A sum of squares for two coupled anharmonic coordinates

(a) A particle in two dimensions has H = −∇² + V with V = x⁴/4 + x²y² + y²/4 (ħ²/2m = 1). E₀ is its lowest energy. Enclose E₀ between a sum of squares and a Gaussian.
(b) As in (a), with V = x⁴/4 + x²y² + 2y².
(c) As in (a), with V = x⁴/4 + x²y² + 9y².

Bounds are rounded outwards (lower ones down, upper ones up). Gaps and percentages come from the rounded numbers as printed.

(a) For any real vector field W, H = ΣAᵢ†Aᵢ + U with Aᵢ = ∂ᵢ + Wᵢ and U = V + div W − |W|². So E₀ ≥ min U.

W = (x/2, y/2) has div W = 1 and |W|² = x²/4 + y²/4, so
  U = x⁴/4 + x²y² − x²/4 + 1
    = (1/4)(x² − 1/2)² + x²y² + 15/16
and E₀ ≥ 15/16 > 0.937.

Upper bound. Let ψ² be Gaussian with variances (α, β) and mean 0, so that its kinetic energy is 1/(4α) + 1/(4β). Here ⟨V⟩ = 3α²/4 + αβ + β/4. With α = 1/2 and β = 1/2, E₀ ≤ (1/2 + 1/2) + (3/16 + 1/4 + 1/8) = 25/16 < 1.563.

So 0.937 ≤ E₀ ≤ 1.563, a gap of 41% of the zero-point energy. Numerically (uncertified) E₀ ≈ 1.5122. On the same scale the lower bound misses it by 38%, and the upper by 3.4%.

(b) W = (2x/3, 2y/3) has div W = 4/3 and |W|² = 4x²/9 + 4y²/9, so
  U = x⁴/4 + x²y² − 4x²/9 + 14y²/9 + 4/3
    = (1/4)(x² − 8/9)² + x²y² + 14y²/9 + 92/81
and E₀ ≥ 92/81 > 1.135.

W = (3x/5, 7y/5) has div W = 2 and |W|² = 9x²/25 + 49y²/25, so
  U = x⁴/4 + x²y² − 9x²/25 + y²/25 + 2
    = (1/4)(x² − 18/25)² + x²y² + y²/25 + 1169/625
and E₀ ≥ 1169/625 > 1.870.

Upper bound. Here ⟨V⟩ = 3α²/4 + αβ + 2β. With α = 1/2 and β = 1/3, E₀ ≤ (1/2 + 3/4) + (3/16 + 1/6 + 2/3) = 109/48 < 2.271.

So 1.870 ≤ E₀ ≤ 2.271, a gap of 18% of the zero-point energy. Numerically (uncertified) E₀ ≈ 2.2532. On the same scale the lower bounds 1.135 and 1.870 miss it by 50% and 17%, and the upper by 0.79%.

(c) W = (x, y) has div W = 2 and |W|² = x² + y², so
  U = x⁴/4 + x²y² − x² + 8y² + 2
    = (1/4)(x² − 2)² + x²y² + 8y² + 1
and E₀ ≥ 1.

W = (2x/3, 3y) has div W = 11/3 and |W|² = 4x²/9 + 9y², so
  U = x⁴/4 + x²y² − 4x²/9 + 11/3
    = (1/4)(x² − 8/9)² + x²y² + 281/81
and E₀ ≥ 281/81 > 3.469.

Upper bound. Here ⟨V⟩ = 3α²/4 + αβ + 9β. With α = 1/2 and β = 1/6, E₀ ≤ (1/2 + 3/2) + (3/16 + 1/12 + 3/2) = 181/48 < 3.771.

So 3.469 ≤ E₀ ≤ 3.771, a gap of 8.0% of the zero-point energy. Numerically (uncertified) E₀ ≈ 3.7574. On the same scale the lower bounds 1.000 and 3.469 miss it by 73% and 7.7%, and the upper by 0.36%.